Classical Heisenberg spins on the chain, with J₁, J₂, J₃ and J₄

The infinite chain has a site at every integer x, and R is the distance between two sites. Each site has a classical unit vector S in three dimensions, and H = Σ J Sᵢ·Sⱼ, counting each pair once, with couplings labelled by symmetry class.

class | R² | example | pairs per site
1 | 1 | 0 to 1 | 1
2 | 4 | 0 to 2 | 1
3 | 9 | 0 to 3 | 1
4 | 16 | −3 to 1 | 1

Bound the ground-state energy per site, E₀, for (J₁, J₂, J₃, J₄) = (20, −2, 4, 3), (−20, −5, −4, 3), (20, −10, 4, 5) and (−10, −1, 1, −1).

The Luttinger–Tisza method relaxes |S| = 1 on every site to ⟨|S|²⟩ = 1 on average. The energy is then a quadratic form in Fourier modes, so E₀ ≥ min λ(k), where λ is Λ = ½ Σ J e^(ik·r), summed over the separations r. Here k·r = ux.
Λ = J₁ cos u + J₂ cos 2u + J₃ cos 3u + J₄ cos 4u

Symmetric points of the zone give:
k₁ = 0°: J₁ + J₂ + J₃ + J₄
k₂ = 180°: J₂ + J₄ − J₁ − J₃

For (20, −2, 4, 3), in terms of each class's mean C = ⟨Sᵢ·Sⱼ⟩, the energy per site is E = 20C₁ − 2C₂ + 4C₃ + 3C₄ ≥ −29. A squared sum of the spins a, b, c, … of a cluster is never negative, and averaging it over the cluster's symmetry images constrains these means. Brackets give the classes of its pairs.
On the straight row a at −3, b at 0, c at 1 [bc in class 1; ab in 3; ac in 4], ⟨|a + 2b + c|²⟩ = 6 + 4C₁ + 4C₃ + 2C₄, so L₁ = 3 + 2C₁ + 2C₃ + C₄ ≥ 0.
On the straight row a at 0, b at 1, c at 2 [ab, bc in 1; ac in 2], ⟨|a + 2b + c|²⟩ = 6 + 8C₁ + 2C₂, so L₂ = 3 + 4C₁ + C₂ ≥ 0.
On the straight row 0, 1, 3 [ab in 1; bc in 2; ac in 3], ⟨|a + 2b − c|²⟩ = 6 + 4C₁ − 4C₂ − 2C₃, so L₃ = 3 + 2C₁ − 2C₂ − C₃ ≥ 0. So E + 23 = 3L₁ + 2L₂ + 2L₃ + 2(1 + C₁) ≥ 0.
In floating point, λ = 25, −23 at the symmetric points. The least found is −23, at k₂.
Collinear spins at azimuth k·r on the site at r, with k = 180°, all at polar angle 90° (as whenever none is given), have C = (−1, 1, −1, 1) and E = −23. So E₀ = −23. Relative to the size of the upper bound, the gaps were 26% (bonds) and 0 (squares). The lower bound used only ⟨|S|²⟩ = 1, so it holds for every mode. The uniform mode has eigenvalue 25, so at magnetization M, E ≥ −23 + 48M², and a field h ≥ 96, which adds −hM, saturates the spins.

For (−20, −5, −4, 3), E = −20C₁ − 5C₂ − 4C₃ + 3C₄ ≥ −32.
On the sites of L₃, ⟨|2b − a − c|²⟩ = 6 − 4C₁ − 4C₂ + 2C₃, so L₄ = 3 − 2C₁ − 2C₂ + C₃ ≥ 0.
On the sites of L₁, ⟨|2b − a − c|²⟩ = 6 − 4C₁ − 4C₃ + 2C₄, so L₅ = 3 − 2C₁ − 2C₃ + C₄ ≥ 0. So E + 26 = 2L₄ + 3L₅ + 10(1 − C₁) + (1 − C₂) ≥ 0.
Here λ = −26, 22 at the symmetric points. The least found is −26, at k₁.
Collinear spins with k = 0° have C = (1, 1, 1, 1) and E = −26. So E₀ = −26. The gaps were 23% (bonds) and 0 (squares).

For (20, −10, 4, 5), E = 20C₁ − 10C₂ + 4C₃ + 5C₄ ≥ −39.
On the straight row −2, 0, 2 [ab, bc in 2; ac in 4], ⟨|2b − a − c|²⟩ = 6 − 8C₂ + 2C₄, so L₆ = 3 − 4C₂ + C₄ ≥ 0. So E + 29 = 2L₁ + 2L₂ + 3L₆ + 8(1 + C₁) ≥ 0.
Here λ = 19, −29 at the symmetric points. The least found is −29, at k₂.
Collinear spins with k = 180° have C = (−1, 1, −1, 1) and E = −29. So E₀ = −29. The gaps were 34% (bonds) and 0 (squares).

For (−10, −1, 1, −1), E = −10C₁ − C₂ + C₃ − C₄ ≥ −13.
On the sites of L₂, ⟨|2b − a − c|²⟩ = 6 − 8C₁ + 2C₂, so L₇ = 3 − 4C₁ + C₂ ≥ 0. So E + 11 = L₄ + L₇ + 4(1 − C₁) + (1 − C₄) ≥ 0.
Here λ = −11, 7 at the symmetric points. The least found is −11, at k₁.
Collinear spins with k = 0° have C = (1, 1, 1, 1) and E = −11. So E₀ = −11. The gaps were 18% (bonds) and 0 (squares).